Bosons with frustrated hopping on the square-kagome lattice at filling 1/2

Each site of the infinite square-kagome lattice (a square array of squares of A sites, whose facing sides form triangles with a shared tip B) holds any number of bosons, n = b†b. An A site (2/3 of all) has 2 square bonds and 2 tip bonds, and a B site has 4 tip bonds.
H = Σ_square K_ij + 2 Σ_tip K_ij + Σ u_i, with K_ij = b_i†b_j + h.c. and u = 20n(n − 1).
Bound e, the lowest energy per site at mean density ⟨n⟩ = 1/2.

Bounds and percentage ranges are rounded outwards (lower ends down, upper ends up). Gaps and other percentages come from the printed numbers.

Anderson's bound writes H as a sum of overlapping cluster Hamiltonians h, each at least its lowest level. Single bonds need no chemical potential here. Each h conserves N = Σ n, so small N can be diagonalized (levels at or near the minimum are rounded down, to certified floors). For the tail of large N, h is bounded by a sum of one-site floors, since ±K_ij ≤ n_i + n_j.
A square bond has h = K₁₂ + (1/6)(u₁ + u₂). On |0, 2⟩, |1, 1⟩, |2, 0⟩ it is [20/3, √2, 0; √2, 0, √2; 0, √2, 20/3]. For N = 0…2 the lowest levels are 0, −1.0001, −0.554. For whole n the floor is (10/3)n² − (13/3)n ≥ 5n − 6 on each end, so h ≥ 5N − 12, which is at least 3 from N = 3 on.
A tip bond, from A to B, has h = 2K₁₂ + (1/3)u₁ + ¼u₂. On |0, 2⟩, |1, 1⟩, |2, 0⟩ it is [10, 2√2, 0; 2√2, 0, 2√2; 0, 2√2, 40/3]. For N = 0…2 the lowest levels are 0, −2.0001, −1.259. For whole n the floor is (20/3)n² − (26/3)n ≥ 8n − 10 on A and 5n² − 7n ≥ 8n − 10 on B, so h ≥ 8N − 20, which is at least 4 from N = 3 on.
So e ≥ 2/3 × (−1.0001) + 4/3 × (−2.0001) ≥ −3.334.

For the star of bonds around an A site, let h be 0.35u + 0.53n at the centre, plus the mean of 0.16u + 0.23n + K over its 2 square neighbours, plus the mean of 0.12u + 0.19n + 1.04K over its 2 tip neighbours. For N = 0…6 the lowest levels are 0, −0.725, −0.962, −0.9636, −0.728, 0.041, 2.212. For whole n the floor is 7n² − 8.51n ≥ 3n − 4.51 on the centre, 1.6n² − 1.985n ≥ 3n − 3.57 on each of 2 tips and 1.2n² − 1.625n ≥ 3n − 4.45 on each of 2 tips, so h ≥ 3N − 20.55, which is at least 0.45 from N = 7 on.
For the star of bonds around a B site, let h be 0.76u + 1.05n at the centre, plus the mean of 0.98u + 1.34n + 5.92K over its 4 tip neighbours. For N = 0…5 the lowest levels are 0, −2.289, −3.0074, −3.003, −2.269, 0.052. For whole n the floor is 15.2n² − 20.07n ≥ 9n − 13.87 on the centre and 4.9n² − 6.045n ≥ 9n − 10.49 on each of 4 tips, so h ≥ 9N − 55.83, which is at least −1.83 from N = 6 on.
The stars add up to H with u replaced by u + 1.43n, so e ≥ −0.715 + 2/3 × (−0.9636) + 1/3 × (−3.0074) ≥ −2.360.

Trial states bound e from above. The best Gutzwiller product of one-site states that was found has probabilities P(0), P(1), … ≈ 0.525, 0.474, 0.001, <0.001, … with |⟨b⟩| = 0.53 on A, and 0.461, 0.529, 0.010, <0.001, … with |⟨b⟩| = 0.60 on B; its phases are optimized over a 6-site cell. From its unrounded amplitudes, on-site energy 0.1543 and hopping −1.3072 give e ≤ −1.152. Products of clusters of 2 sites, holding 1/4 of the square bonds and 1/4 of the tip bonds, give −1.211. Those of 3 sites, holding 1/2 of the square bonds and 1/2 of the tip bonds, give −1.251. Those of 4 sites, holding 3/8 of the square bonds and 9/16 of the tip bonds, give −1.272.

In the table, a cluster's bonds first have equal weights within a class, each with its share of its ends. Then each u, n and bond gets its own weight. The chemical potential is optimized for every entry. Sectors up to the listed N (lower for a row's smaller clusters) are certified one by one. A star's rim is the bonds among its tips. Gaps from the reweighted bounds to −1.272 are relative to T = 1.42, the size of the hopping energy in the cluster product.
clusters | sites | N ≤ | states in the largest sector | e ≥ (equal) | e ≥ (reweighted) | gap | seconds
bonds | 2, 2 | 24 | 25 | −3.334 | −3.334 | 145% | 0.4
pairs of adjacent bonds of one class | 3, 3, 3 | 5 | 21 | −2.627 | −2.604 | 94% | 0.2
triangles | 3 | 5 | 21 | −1.690 | −1.690 | 29% | 0.05
4-rings + tip bonds | 4, 2 | 6 | 84 | −3.181 | −3.156 | 133% | 0.2
stars | 5, 5 | 8 | 495 | −2.363 | −2.359 | 77% | 1
stars with their rims | 5, 5 | 8 | 495 | −1.561 | −1.467 | 14% | 2

Once averaged over the lattice's symmetries, a state has the same ⟨n⟩, ⟨u⟩ and ⟨K⟩ throughout each class, and reweighting exploits that. The optimum of the equally weighted stars with their rims has these uncertified averages:
part | averages | its best share of the class's u or K
α: 1 A site of degree 4 | ⟨n⟩ = 0.60, ⟨u⟩ = 0.02 | <0.01
β: 2 A sites of degree 2 | ⟨n⟩ = 0.60, ⟨u⟩ = 0.01 | <0.01
γ: 2 B sites of degree 2 | ⟨n⟩ = 0.53, ⟨u⟩ = 0.42 | 0.01
2 square bonds α–β | ⟨K⟩ = 0.45 | <0.01
2 tip bonds α–γ | ⟨K⟩ = −0.71 | <0.01
2 tip bonds β–γ | ⟨K⟩ = −0.91 | <0.01
δ: 1 B site of degree 4 | ⟨n⟩ = 0.55, ⟨u⟩ = 0.34 | 0.99
ε: 4 A sites of degree 2 | ⟨n⟩ = 0.36, ⟨u⟩ = 0.02 | 1.00
4 tip bonds δ–ε | ⟨K⟩ = −0.71 | 1.00
2 square bonds ε–ε | ⟨K⟩ = 0.54 | 1.00
After reweighting, and leaving out any cluster whose bonds get almost no weight, ⟨u⟩ = 0.05 on A sites, ⟨u⟩ = 0.40 on B sites, ⟨K⟩ = 0.51 on square bonds and ⟨K⟩ = −0.74 on tip bonds. Leaving the weights of n, of u or of the bonds unoptimized gives −1.525, −1.536 or −1.557. With all weights free, also making equivalent sites agree on every P(n) up to n = 4 adds nothing visible. Thus −1.467 ≤ e ≤ −1.272, and the Gutzwiller bound is too high by 8.4% to 23% of T.

With the hopping scaled by s, using reweighted stars with their rims:
s | e ≥ | Gutzwiller e ≤ | its largest |⟨b⟩|
1/4 | −0.333 | −0.259 | 0.52
1/2 | −0.690 | −0.537 | 0.55
3/4 | −1.069 | −0.835 | 0.57
5/4 | −1.884 | −1.489 | 0.62
3/2 | −2.316 | −1.844 | 0.64
2 | −3.223 | −2.607 | 0.68
As e is concave in s, the true hopping energy at s = 1 is at least (−3.223 + 1.272)/1 = −1.951 and at most (−1.272 + 0.333)/0.75 = −1.252.